A one-dimensional cluster A₃B₃ with contact forces

The real line holds three bosons A of mass 1 and three bosons B of mass 5. H = Σpᵢ²/2mᵢ + Σgᵢⱼδ(xᵢ − xⱼ) over 15 pairs (ħ = 1), where g(AA) = 2, g(AB) = −3 and g(BB) = 1. Is A₃B₃ stable, and where is the bottom E of its spectrum?

Decimal bounds, including those on the margin of stability, are rounded outwards (lower ones down, upper ones up). Percentages come from the printed bounds.

A pair of reduced mass μ has the cusp exp(−κ|x|), with κ = −μg: κ(AA) = −2 × 1/2 = −1, κ(AB) = 3 × 5/6 = 5/2 and κ(BB) = −1 × 5/2 = −5/2. So AB is bound at −½ × 5/2 × 3 = −15/4.

Hall–Post: the internal kinetic energy is the sum of the pairs' relative ones with weights (mᵢ + mⱼ)/18, and each weight divides that pair's energy. Dropping the AA and BB repulsion leaves E ≥ −9 × (15/4)/(1/3) = −405/4 = −101.2500.

Barta: E is at least the least Hψ/ψ of any positive ψ. The product ψ of the 15 cusps cancels every δ, and decays in each gap at the rate a = Σκ of the pairs spanning it. With vᵢ = −∂ᵢ ln ψ/mᵢ, the ten orderings up to reflection have
ordering | a | v | Hψ/ψ = −Σ½mv² | probability, rounded to sum to 1
AAABBB | 11/2, 13, 45/2, 10, 5/2 | −11/2, −15/2, −19/2, 5/2, 3/2, 1/2 | −441/4 | 0.0028
AABABB | 11/2, 13, 11/2, 10, 5/2 | −11/2, −15/2, 3/2, −9/2, 3/2, 1/2 | −261/4 | 0.0115
AABBAB | 11/2, 13, 11/2, 3, 5/2 | −11/2, −15/2, 3/2, 1/2, 1/2, 1/2 | −201/4 | 0.0382
AABBBA | 11/2, 13, 11/2, 3, 11/2 | −11/2, −15/2, 3/2, 1/2, −1/2, 11/2 | −261/4 | 0.0174
ABAABB | 11/2, 3, 11/2, 10, 5/2 | −11/2, 1/2, −5/2, −9/2, 3/2, 1/2 | −141/4 | 0.0497
ABABAB | 11/2, 3, 11/2, 3, 5/2 | −11/2, 1/2, −5/2, 1/2, 1/2, 1/2 | −81/4 | 0.1657
ABABBA | 11/2, 3, 11/2, 3, 11/2 | −11/2, 1/2, −5/2, 1/2, −1/2, 11/2 | −141/4 | 0.0753
ABBAAB | 11/2, 3, 11/2, 3, 5/2 | −11/2, 1/2, −1/2, 5/2, 1/2, 1/2 | −81/4 | 0.1657
BAAABB | 5/2, 3, 11/2, 10, 5/2 | −1/2, −1/2, −5/2, −9/2, 3/2, 1/2 | −81/4 | 0.1093
BAABAB | 5/2, 3, 11/2, 3, 5/2 | −1/2, −1/2, −5/2, 1/2, 1/2, 1/2 | −21/4 | 0.3644
The least value, in AAABBB, proves E ≥ −441/4 = −110.2500. The probabilities go as 1/Πa, and averaging with their unrounded values gives E ≤ −3213/166 ≤ −19.3554.

The v need not be a gradient. Squaring ∂ᵢ + mᵢvᵢ proves E ≥ −max Σ½mv² whenever the separation speeds of two neighbours, before and after their exchange, add up to at least −2g: −4 for AA, 6 for AB and −2 for BB. The optimum rounds to this, with v reversed and negated in mirror images.
ordering | v | Σ½mv²
AAABBB | −1.99, −3.99, −5.99, 1.7, 0.7, 0 | 36.33015
AABABB | −3.67, −5.67, −0.44, −2.13, 1.87, 0.87 | 36.19585
AABBAB | −3.84, −5.84, 0.35, −0.65, 1.35, 1.96 | 36.30335
AABBBA | −3.35, −5.35, 1.27, 0.27, −0.73, 4.66 | 36.32705
ABAABB | −4.73, −1.59, −0.82, −2.82, 2.13, 1.13 | 36.3536
ABABAB | −5.3, −1.52, −1.71, 0.3, 1.35, 2.34 | 36.1083
ABABBA | −5.23, −1.14, −1.76, 1.24, 0.24, 5.25 | 36.2435
ABBAAB | −5, −0.5, −1.5, 2.49, 0.49, 2.4 | 36.3701
BAAABB | −2.38, 0.48, −1.52, −3.52, 2.14, 1.14 | 36.3246
BAABAB | −2.63, −0.41, −2.41, 0.59, 0.93, 2.43 | 36.3453
In AABBBA, for instance, AA has 2 × (−2) = −4, AB has 6.62 − 0.62 = 6 with ABABBA, BB has 2 × (−1) = −2 and BA has 5.39 + 0.61 = 6 with AABBAB. Hence E ≥ −36.3701.

For an upper bound, let the rate in a gap depend freely on the two groups that it separates: a = 4.9 for A–A₂B₃, 7.6 for B–A₃B₂, 11 for A₂–AB₃, 8.1 for AB–A₂B₂, 13.7 for B₂–A₃B, 18.4 for A₃–B₃ and 10.1 for A₂B–AB₂.
ordering | probability, rounded to sum to 1 | v | Σ½mv² | contacts Σga
AAABBB | 0.0309 | −4.9, −6.1, −7.4, 0.94, 1.22, 1.52 | 69.70 | 9.8 + 22 − 55.2 + 13.7 + 7.6 = −2.1
AABABB | 0.0564 | −4.9, −6.1, 0.18, −3.6, 1.22, 1.52 | 46.67 | 9.8 − 33 − 30.3 − 41.1 + 7.6 = −87
AABBAB | 0.0954 | −4.9, −6.1, 0.18, 0.4, 0.5, 1.52 | 36.99 | 9.8 − 33 + 10.1 − 24.3 − 22.8 = −60.2
AABBBA | 0.1479 | −4.9, −6.1, 0.18, 0.4, 0.64, 4.9 | 44.12 | 9.8 − 33 + 10.1 + 8.1 − 14.7 = −19.7
ABAABB | 0.0766 | −4.9, −0.64, −2, −3.6, 1.22, 1.52 | 31.01 | −14.7 − 24.3 + 20.2 − 41.1 + 7.6 = −52.3
ABABAB | 0.1295 | −4.9, −0.64, −2, 0.4, 0.5, 1.52 | 21.33 | −14.7 − 24.3 − 30.3 − 24.3 − 22.8 = −116.4
ABABBA | 0.2009 | −4.9, −0.64, −2, 0.4, 0.64, 4.9 | 28.46 | −14.7 − 24.3 − 30.3 + 8.1 − 14.7 = −75.9
ABBAAB | 0.1295 | −4.9, −0.64, −0.4, 2, 0.5, 1.52 | 21.33 | −14.7 + 8.1 − 30.3 + 16.2 − 22.8 = −43.5
BAAABB | 0.0494 | −1.52, −0.5, −2, −3.6, 1.22, 1.52 | 23.88 | −22.8 + 16.2 + 20.2 − 41.1 + 7.6 = −19.9
BAABAB | 0.0835 | −1.52, −0.5, −2, 0.4, 0.5, 1.52 | 14.20 | −22.8 + 16.2 − 30.3 − 24.3 − 22.8 = −84
The unrounded entries give E ≤ −30.7605, and sums of 3, 8 and 24 such functions, which lack in–out correlation between identical particles, give −31.1831, −31.4190 and −31.5974 (1.1 s).

Against E ≤ −31.5974, relative gaps are 220% for Hall–Post, 249% for Barta and 15% for the unrounded v, whose bound is −36.2849 (70 ms). Dropping the AA repulsion lowers that to −49.551. Dropping the BB repulsion lowers that to −43.985. Uncertified, the optimum's multipliers (and the trial state) give probability 0.186 (0.207) to ABABBA, 0.234 (0.150) to AABBBA and 0.081 (0.125) to ABBAAB, the trial state's three likeliest orderings, while ⟨δ⟩ is 1.75 (1.79) for AA, 3.25 (3.03) for AB and 1.57 (2.67) for BB.

The same bound on the fragments gives thresholds of at least −26.4163 for A + A₂B₃, at least −19.8214 for B + A₃B₂, at least −19.1445 for AB + A₂B₂, at least −14.8313 for A₂B + AB₂, at least −14.2299 for A₂ + AB₃, at least −6.9895 for B₂ + A₃B and 0 for A₃ + B₃. So A₃B₃ is stable, by at least 5.1811, or about 16% of |E|.